A quantum dot of eleven unit cubes in three layers

Layer 1:
· A B C
· D E ·
F · · ·

Layer 2:
G · · ·
H I · ·
J · · ·

Layer 3:
· · · ·
K · · ·
· · · ·

Layers are stacked along z, with x to the right and y up the page. Bound the lowest eigenvalue λ of the continuum −∇² in the union of A to K, with ψ = 0 on its surface. How is the kinetic energy shared between the directions?

Bounds, including the ranges in percent, are rounded outwards (lower ones down, upper ones up). Gaps and those ranges come from the printed bounds.

Enlarging the dot lowers λ, so the enclosing 4×3×3 box gives λ ≥ π²(1/16 + 1/9 + 1/9) ≥ 2.810. The ball of the same volume 11, with a radius just under 1.3797, lies lower too (Faber–Krahn), so λ ≥ π²/1.3797² ≥ 5.184. Along a wall-to-wall chord of length ℓ, the kinetic energy is at least π²/ℓ² per unit probability. Summed over the axis-parallel chords through a point, 1/ℓ² is 1/9 + 1/4 + 1/4 = 11/18 in H; 1/4 + 1/4 + 1/4 = 3/4 in D; 1/9 + 1/4 + 1 = 49/36 in A, B and J; 1/4 + 1/4 + 1 = 3/2 in E and I; 1/9 + 1 + 1 = 19/9 in C and G; 1/4 + 1 + 1 = 9/4 in F and K. So λ ≥ 11π²/18 ≥ 6.031.

A plane section, which costs at least its own lowest level (certified separately), can replace two of the chords. Each cube then pays for its section and for the chord normal to it.

normal | sections and their lower bounds | a cheapest cube | λ ≥
x | FGHJK 7.68; ADI 9.58; BE 12.33; C 19.73 | H: 7.68 + π²/4 | 10.14
y | DEHIK 8.12; ABC 10.96; FJ 12.33; G 19.73 | H: 8.12 + π²/9 | 9.21
z | ABCDE 4.69; GHIJ 8.10; F, K 19.73 | D: 4.69 + π²/4 | 7.15

The inscribed 2×2×1 box ABDE gives λ ≤ 3π²/2 ≤ 14.81. A better trial state mixes the normalized ground states of three boxes, each extended by zero: u₁ on ABDE (2×2×1, level 14.81), u₂ on ABC (3×1×1, level 20.84) and u₃ on DI (1×1×2, level 22.21). Where they overlap, (∫uᵢuⱼ, ∫∇uᵢ·∇uⱼ) is (0.486, 6.54) for u₁u₂; (0.216, 1.61) for u₁u₃. These are rounded to the safe side, and ψ = 10u₁ + u₂ + 2u₃ has ∫ψ² ≥ 123.36 and ∫|∇ψ|² ≤ 1785.88, so λ ≤ 14.48.

Hersch's method gives each shared face its own number p, and adds p∫ψ² over that face to the energy on one side and −p∫ψ² on the other, which changes nothing in total. Each cube then separates into intervals with these Robin coefficients at their ends (∞ at walls), and λ is at least the lowest cube's level. The table gives each interval's two coefficients and its ground state, with rounded constants and coordinates measured within the cube, and adds up the exact levels, each rounded down.

cube | x ends: ground state | y | z | level ≥
A | (∞, 0.5): sin(1.84x) | (−1.3, ∞): sinh(0.978(1−y)) | (∞, ∞): sin(πz) | 3.37 − 0.96 + 9.86 = 12.27
B | (−0.5, 2.7): sin(0.695(1−x) + 0.25) | (−0.2, ∞): sin(1.43(1−y)) | (∞, ∞): sin(πz) | 0.48 + 2.05 + 9.86 = 12.39
C | (−2.7, ∞): sinh(2.67(1−x)) | (∞, ∞): sin(πy) | (∞, ∞): sin(πz) | −7.16 + 9.86 + 9.86 = 12.56
D | (∞, 1.1): sin(2.06x) | (∞, 1.3): sin(2.12y) | (∞, 0.6): sin(1.88z) | 4.24 + 4.49 + 3.53 = 12.26
E | (−1.1, ∞): sinh(0.553(1−x)) | (∞, 0.2): sin(1.69y) | (∞, ∞): sin(πz) | −0.31 + 2.85 + 9.86 = 12.40
F | (∞, ∞): sin(πx) | (∞, ∞): sin(πy) | (∞, −2.7): sinh(2.67z) | 9.86 + 9.86 − 7.16 = 12.56
G | (∞, ∞): sin(πx) | (−2.7, ∞): sinh(2.67(1−y)) | (∞, ∞): sin(πz) | 9.86 − 7.16 + 9.86 = 12.56
H | (∞, 0.5): sin(1.84x) | (1.9, 2.7): sin(1.80(1−y) + 0.59) | (∞, 2.7): sin(2.41z) | 3.37 + 3.22 + 5.81 = 12.40
I | (−0.5, ∞): sin(1.17(1−x)) | (∞, ∞): sin(πy) | (−0.6, ∞): sin(1.05(1−z)) | 1.35 + 9.86 + 1.10 = 12.31
J | (∞, ∞): sin(πx) | (∞, −1.9): sinh(1.80y) | (2.7, ∞): sin(2.41(1−z)) | 9.86 − 3.24 + 5.81 = 12.43
K | (∞, ∞): sin(πx) | (∞, ∞): sin(πy) | (−2.7, ∞): sinh(2.67(1−z)) | 9.86 + 9.86 − 7.16 = 12.56

Hence λ ≥ 12.26, set by D, which beats the planes' 10.14. Subdividing tightens this. Each row below uses the optimal p on its grid for the lower bound, and Rayleigh–Ritz with piecewise triquadratic functions for the upper one. Graded parts grow as 1:3:5 from both ends.

parts per side | numbers p | functions | lower | upper | gap/upper | time
1 | 11 | 23 | 12.36 | 14.17 | 13% | 20 ms
2 equal | 176 | 399 | 13.11 | 13.98 | 6.2% | 50 ms
4 equal | 1760 | 4319 | 13.53 | 13.88 | 2.5% | 0.5 s
4 graded | 1760 | 4319 | 13.62 | 13.86 | 1.7% | 0.5 s
6 graded | 6336 | 15983 | 13.73 | 13.85 | 0.87% | 3.1 s

Let T be the ground state's kinetic energy along one axis. Multiplying that term by t is the same as dividing lengths along the axis by √t, and the new level is at most 13.85 + (t − 1)T.

axis | t | lower | upper | hence
x | 0.64 | 12.41 | 12.77 | T ≤ 4.00
x | 1.44 | 14.73 | 14.94 | T ≥ 2.00
y | 0.64 | 12.25 | 12.59 | T ≤ 4.45
y | 1.44 | 14.95 | 15.14 | T ≥ 2.50
z | 0.64 | 10.63 | 10.75 | T ≤ 8.95
z | 1.44 | 16.37 | 16.91 | T ≥ 5.72

With 13.73 ≤ λ ≤ 13.85, T is 14% to 30% of λ along x (the best trial state has 19.0%), 18% to 33% of λ along y (the best trial state has 22.4%) and 41% to 66% of λ along z (the best trial state has 58.6%).